The 2pπ level of PH¹⁵⁺ at R = 0.8 bohr

An electron in ℝ³ has H = −½Δ − 15/r_A − 1/r_B in atomic units, with A and B fixed 0.8 apart. In ξ = (r_A+r_B)/0.8 and η = (r_B−r_A)/0.8, 2pπ has axial angular momentum m = 1, no node in ξ and no node in η. We enclose the 2pπ eigenvalue E.

Bounds are rounded outwards (lower ones down, upper ones up). Gaps and percentages come from the printed numbers, unless stated otherwise.

At R = 0 the level is the 2p state of charge 16, at −32. At large R, 2pπ becomes A's n = 2 parabolic state with n₁ = 0, n₂ = 0, at −225/8. The multipole series −225/8 − 1/R + 2/(75R³) estimates −29.3229, without proof.

With E = −(25/8)p², 2r_Ar_B(H−E) splits into
X = −∂(ξ²−1)∂ + 1/(ξ²−1) + p²(ξ²−1) − 12.8ξ on ξ > 1 and Y = −∂(1−η²)∂ + 1/(1−η²) + p²(1−η²) − 11.2η on |η| < 1.
Let α be X's lowest eigenvalue, and β Y's lowest. Both grow with p, and they cancel at the p of 2pπ. So any p and λ with α ≥ λ ≥ −β prove E ≥ −(25/8)p², and the reverse inequalities prove the reverse.

For a lower bound take p = 3.08 and λ = −2.7, and put ν = 12.8/2p = 160/77 and x = 6.16(ξ−1). Expand in Laguerre functions, f = √x e^(−x/2) Σ cₖLₖ⁽¹⁾(x), whose squared norms go as the binomials C(k+1,1). X is the diagonal 12.32(k+1) − ν(ν−1) − 12.8, plus D†D with D = x d/dx + x/2 − 83/77, minus 3.08/(x+12.32). D†D is a sum of squares that link neighbouring k. The last term is −1/4 plus more squares, since f²x/(x+12.32) is the minimum of (f−d)² + xd²/12.32 over a second series d with coefficients dₖ. Dropping the squares that reach k ≥ 2 can only lower X + 2.7. It leaves a diagonal tail ≥ 24.3 and this form, exact in the proof and rounded here:
−0.2698c₀² + 24.10c₁² + (0.5779c₀ + 2c₁)² + 0.25(c₀ − d₀)² + 0.5(c₁ − d₁)² + 0.04058(d₀ − d₁)².
Gaussian elimination, here and below on the exact form, gives the pivots 0.291 (d₀), 0.0991 (c₀), 0.523 (d₁), 15.1 (c₁). Each negative one counts an eigenvalue under λ, and with no negative pivot, α ≥ −2.7.

On series Σ (2l+1)uₗPₗ⁽¹⁾(η) of associated Legendre functions, Y − 2.7 has the form Σ C(l+1,2)[(2l+1)(l²+l−13.9)uₗ² + 11.2(l+2)(uₗ−uₗ₊₁)² + 9.4864(l+2)(l+3)(uₗ−uₗ₊₂)²/(2l+3)]. Dropping the squares that reach l ≥ 7 leaves a tail ≥ 42.1 and this symmetric 6×6 band matrix:
l | diagonal | to l+1 | to l+2 | pivot
1 | 20.67 | −33.6 | −22.77 | 20.7
2 | 130.8 | −134.4 | −81.31 | 76.2
3 | 603.1 | −336 | −189.7 | 192
4 | 2001 | −672 | −362.2 | 514
5 | 4694 | −1176 | – | 1778
6 | 9210 | – | – | 6680
With no negative pivot, β ≥ 2.7 and E ≥ −(25/8)(3.08)² ≥ −29.65.

For an upper bound keep every square, but set the coefficients with k ≥ 2 or l ≥ 7 to zero, which can only raise α and β. At p = 3.05, λ = −2.8 and ν = 128/61, X + 2.8 gives
−0.3548c₀² + 23.69c₁² + (0.5984c₀ + 2c₁)² + 2(−0.4016c₁)² + 0.25(c₀ − d₀)² + 0.5(c₁ − d₁)² + 0.04098(d₀ − d₁)² + 0.1230d₁²,
which is about −0.95 at (d₀, c₀, d₁, c₁) = (14, 17, 0, −1), so α < −2.8. Y − 2.8 gives Σ C(l+1,2)[(2l+1)(l²+l−14)uₗ² + 11.2(l+2)(uₗ−uₗ₊₁)² + 9.3025(l+2)(l+3)(uₗ−uₗ₊₂)²/(2l+3)], which is about −1112 at (u₁, u₂, u₃, u₄, u₅, u₆) = (50, 24, 9, 3, 1, 0). So β < 2.8 and E < −29.07.

Keeping N Laguerre and L Legendre terms, and tuning p, gives these bounds on E. The spreads are the distances between the two bounds on α, and on β, at the true p.
N | L | α spread | β spread | lower | upper | gap/(−E) | time
0 | 0 | – | – | −98.2 | none | – | 9 ms
2 | 2 | 0.0006 | 11 | −74.2 | −24.4 | 170% | 9 ms
2 | 4 | 0.0006 | 2 | −34.0 | −29.0 | 17% | 8 ms
2 | 6 | 0.0006 | 0.02 | −29.375 | −29.323 | 0.18% | 8 ms
2 | 8 | 0.0006 | 8×10⁻⁵ | −29.3273 | −29.3256 | 0.0058% | 7 ms
3 | 10 | 8×10⁻⁶ | 1×10⁻⁷ | −29.325909 | −29.325891 | 6.1×10⁻⁵% | 9 ms
4 | 10 | 2×10⁻⁷ | 1×10⁻⁷ | −29.32589514 | −29.32589447 | 2.3×10⁻⁶% | 7 ms
The first row, with no squares, solves 4p + 6.4/p − 40.96/p² = 22.25. With long cuts but one whole group of squares omitted, the bound is −51.0 without p²(1−η²) (74% too low), −40.1 without 11.2(1−η) (37% too low), −29.97 without D†D (2.2% too low) and −29.408 without the differences of the dₖ (0.28% too low). The estimate −29.3229 was 0.010% too high.

Uncertified, the eigenfunctions of X and Y for 2pπ have ⟨ξ⟩ = 1.354, ⟨ξ²⟩ = 1.895, ⟨η⟩ = 0.697 and ⟨η²⟩ = 0.530. So ⟨1/r_A⟩ = (5/2)(1.354 + 0.697)/(1.895 − 0.530) = 3.76, ⟨1/r_B⟩ = (5/2)(1.354 − 0.697)/(1.895 − 0.530) = 1.20. Their unrounded values give ⟨−½Δ⟩ = 28.2 and, by the virial theorem, dE/dR = 1.4.

Changing the number of ξ nodes from 0, cuts that reach a gap of 0.01% before rounding give:
level | ξ, η nodes | p | N | L | E
2pπ | 0, 0 | 3.1 | 2 | 8 | [−29.328, −29.325]
3pπ | 1, 0 | 2.1 | 4 | 7 | [−13.335, −13.334]
4pπ | 2, 0 | 1.6 | 5 | 6 | [−7.6097, −7.6092]
5pπ | 3, 0 | 1.3 | 7 | 6 | [−4.9159, −4.9158]
6pπ | 4, 0 | 1.0 | 10 | 6 | [−3.4361, −3.4359]
Written as −256/(2(n−δ)²), their midpoints have the quantum defects δ ≈ −0.089, −0.098, −0.101, −0.103 and −0.103.